17 + 4 unequal charges on the sphere S³ with the logarithmic repulsion −ln r

21 classical particles lie on the unit sphere in ℝ⁴: 17 of kind A with charge q = 1 and 4 of kind B with charge q = 3. A pair at chord distance r has the energy qq′ times −ln r. Enclose the lowest total energy E₀.

Bounds are rounded outwards (lower ones down, upper ones up). Unless stated otherwise, gaps come from the printed bounds.

With t = x·y = 1 − r²/2, two unit charges have f(t) = −½ ln(2 − 2t). The zonal polynomials of S³ are P₁ = t, P₂ = (4t² − 1)/3, P₃ = 2t³ − t, P₄ = (16t⁴ − 12t² + 1)/5, … By the addition theorem, Σ_ij z_i z_j P_k(t_ij) ≥ 0 for any weights z.

First take z = q. Then any h = Σ c_k P_k ≤ f with c₁, c₂, … ≥ 0 gives E₀ ≥ [841c₀ − 53h(1)]/2, as Σq = 29 and Σq² = 53. That is the Delsarte–Yudin problem for M = 841/53 ≈ 15.868 equal particles. If their low multipoles vanished, a particle's partners would have Σ t^j = M⟨t^j⟩ − 1, with the uniform average ⟨t^j⟩, that is −1, 2.967, −1, 0.9835, −1, … The best h of degree m touches f at the nodes t of their Gauss or Radau rule, with weights w, and proves 26.5 Σ w f. The table uses the unrounded t and w.
m | t (w) | f(t) | lower bound
1 | −0.067 (14.87) | −0.3791 | −149.4
2 | −1 (2.72), 0.142 (12.15) | −0.6931, −0.2701 | −136.95
3 | −0.585 (6.26), 0.309 (8.61) | −0.5770, −0.1616 | −132.55
4 | −1 (0.48), −0.505 (6.31), 0.330 (8.08) | −0.6931, −0.5510, −0.1463 | −132.27

A single h touches f at the same t for all pairs, whatever their charges. Instead give pairs of the kinds a and b their own h_ab = c_ab + Σ G_k[a, b] P_k ≤ f. If the matrices G_k are positive semidefinite, each multipole term T_k = ½ Σ_ij q_i q_j G_k[a_i, a_j] P_k(t_ij) is nonnegative, and E is a constant plus Σ_pairs qq′(f − h_ab) + Σ T_k. A certificate of degree 4, checked in interval arithmetic, is
h_AA = −0.26695 + 0.6146 P₁ + 0.2745 P₂ + 0.1284 P₃ + 0.0423 P₄
h_AB = −0.27704 + 0.5771 P₁ + 0.2192 P₂ + 0.0724 P₃ + 0.0106 P₄
h_BB = −0.28878 + 0.5419 P₁ + 0.1751 P₂ + 0.0409 P₃ + 0.0027 P₄
The G_k pass an exact positivity test, with determinants 7.3×10⁻⁶, 1.6×10⁻⁵, 9.8×10⁻⁶, 1.9×10⁻⁶. The constant is qq′c_ab for each pair, less ½q² Σ_k G_k[a, a] for each particle:
E₀ ≥ 136 × (−0.26695) + 204 × (−0.27704) + 54 × (−0.28878) − 8.5 × 1.0598 − 18 × 0.7606 = −131.11458.

Semidefinite programs give the best certificates. The middle columns are the dual optimum's nearest shell with at least 0.05 partners, as t (partners), and are uncertified.
degree | A around A | A around B | B around B | lower bound | seconds
1 | −0.005 (16) | −0.082 (17) | −0.166 (3) | −149.2 | 0.07
2 | 0.239 (13.52) | 0.114 (12.92) | −0.027 (3) | −136.53 | 0.1
4 | 0.529 (6.98) | 0.256 (10.19) | 0.021 (2.42) | −131.098 | 0.2
5 | 0.538 (6.91) | 0.299 (7.82) | 0.048 (3) | −130.856 | 0.2
6 | 0.542 (6.93) | 0.295 (7.48) | 0.074 (3) | −130.827 | 0.3
10 | 0.545 (6.81) | 0.294 (7.57) | 0.074 (2.96) | −130.822 | 0.5
18 | 0.545 (6.82) | 0.294 (7.57) | 0.074 (2.96) | −130.822 | 0.7

The best of 800 numerical descents has its nearest pairs in these ranges (up to four in a row).
pairs | t (partners) | energy of all such pairs
A around A | 0.61 to 0.5 (5.65), 0.44 to 0.43 (0.71), 0.36 (0.35), 0.25 (0.71) | −32.782
A around B | 0.41 to 0.36 (3.25), 0.29 to 0.24 (3), 0.18 (0.75), −0.28 to −0.32 (2.25) | −81.474
B around B | 0.08 (3) | −16.434
So −130.822 ≤ E₀ ≤ −130.690. Relative to the correlation energy (the 32.19 saved over random positions), the gap is 4.9% with a single h of degree 4, and with matrices 58% at degree 1, 18% at 2, 1.3% at 4, 0.52% at 5, 0.43% at 6, 0.41% at 10 and 0.41% at 18.

From unrounded values, the last gap comes from T₆ (34%), f − h on AB pairs (22%), f − h on AA pairs (16%), T₄ (10%) and other terms, each no larger (18% in all). In the degree-18 certificate, the top eigenvectors of G₁, G₂, …, times the charges, weight a B 2.79, 2.27, 1.46, 0.41, −0.8 times as much as an A, against the charge ratio 3.